Is HCdBr linear or bent?

Let ρ be the departure of the H–Cd–Br angle of HCdBr from 180°, in radians, and model the bend as motion in a whole plane with radius ρ. In cm⁻¹,

H = −6.23∇² + V, V = 6424ρ² − 907ρ⁴ + 183ρ⁶.

V was fitted to CCSD(T)/def2-TZVPP energies along a relaxed scan to ρ = 0.8 (rms error under 0.5 cm⁻¹), and K = 6.23 comes from the mass-weighted length of that path's inner part; the rounded numbers define H. Its levels E(n, ℓ) have n radial nodes and angular momentum ℓ. Bound γ = 1 − 4[E(0,1) − E(0,0)]/[E(1,0) − E(0,0)], which is −1 for a harmonic linear molecule and +1 for a rigidly bent one. All claims are about this model, not about experiment.

Bounds, including derived ones, are rounded outwards (lower ones down, upper ones up). Slacks come from the printed numbers.

V is lowest at 180°, with harmonic quantum 2√(6.23·6424) = 400.1. Put t = ρ². The uncertainty relation in sector ℓ is ⟨−∇²⟩⟨t⟩ ≥ (ℓ + 1)², so a line under V(t) gives a bound. V exceeds its tangent at t = b by (−907 + 366b + 183t)(t − b)², which is nonnegative only for b ≥ 2.47. For ℓ = 0, b = 2.4782 gives −0.13 + 2√(6.23·5300.2151), so E(0,0) ≥ 363. For ℓ = 1, b = 2.4782 gives −0.13 + 4√(6.23·5300.2151), so E(0,1) ≥ 726. For ℓ = 2, b = 2.479 gives −1.93 + 6√(6.23·5300.9411), so E(0,2) ≥ 1088.

From above, the radial function ρ^p exp(−kt) has ⟨tʲ⟩ = (p + 1)…(p + j)/(2k)ʲ and kinetic energy 2Kk(1 + ℓ²/p), or 2Kk at ℓ = 0. For ℓ = 0, p = 0 and k = 15.9 give kinetic energy 198.11400 and ⟨V⟩ = 202.01258 − 1.79384 + 0.03414, so E(0,0) ≤ 398.3669. For ℓ = 1, p = 1 and k = 15.8 give kinetic energy 393.73600 and ⟨V⟩ = 406.58228 − 5.44985 + 0.13919, so E(0,1) ≤ 795.0077. For ℓ = 2, p = 2 and k = 15.8 give kinetic energy 590.6040 and ⟨V⟩ = 609.8734 − 10.8997 + 0.3480, so E(0,2) ≤ 1189.926.

Barta's bound, the least local energy Hψ/ψ of a nodeless radial function, can follow the shape of V. The function exp(−7.92366t)(1 + 0.139t)^(−58) has local energy

(398.363 + 110.803t + 5.18281t² + 24.7427t³ + 33.3499t⁴ + 3.53574t⁵)/(1 + 0.139t)²,

which dips to 398.36265 at t = 0 and 398.36258 at t = 0.047. The table gives its minimum, checked by Sturm's theorem, and each bound's slack, which is its distance to the opposite bound in the last row of the final table, relative to the zero-point energy 398.4.

ℓ | Barta's function | bound | slack | slack of the tangent | slack from above
0 | exp(−7.92366t)(1 + 0.139t)^(−58) | 398.3625 | 0.00059% | 8.9% | 0.00051%
1 | ρ exp(−11.26t)(1 + 0.247t)^(−19) | 794.948 | 0.013% | 17% | 0.0023%
2 | ρ² exp(−11.72t)(1 + 0.28t)^(−15) | 1189.816 | 0.025% | 26% | 0.0030%

E(1,0) has a node, so Barta's bound does not reach it. Write V = −2187.236 + 6076.49ρ² + (227.6 + 183ρ²)(ρ² − 3.1)², and replace the square of R = ρ² − 3.1 by RPR ≤ R², where P projects on N states of the oscillator in front (and likewise for ρR, with ρ times those states), as Bazley and Fox do. That lowers every level and leaves a finite matrix. With Ritz values from above, in N + 2 states:

N | E(0,0) | E(0,1) | E(0,2) | E(1,0) | γ | time
1 | [−969, 399] | [−582, 795] | [−196, 1190] | [−242, 1189] | no bound | 10 ms
2 | [−146, 399] | [238, 795] | [623, 1190] | [398, 1189] | no bound | 10 ms
3 | [398.36475, 398.36486] | [794.99834, 794.99869] | [1189.9135, 1189.9143] | [670, 1189] | [−4.9, −1.0] | 10 ms
4 | [398.36485, 398.36486] | [794.99868, 794.99869] | [1189.9142, 1189.9143] | [1188.2062, 1188.2072] | [−1.00868, −1.00867] | 10 ms

So in this model HCdBr is close to the linear limit. E(1,0) − E(0,2), which is zero for an oscillator, lies in [−1.7081, −1.7070].

Gaps and ratios use the printed bounds unless stated. Intermediate decimals and uncertified values are each rounded from full precision. The verdict uses the row N = 4.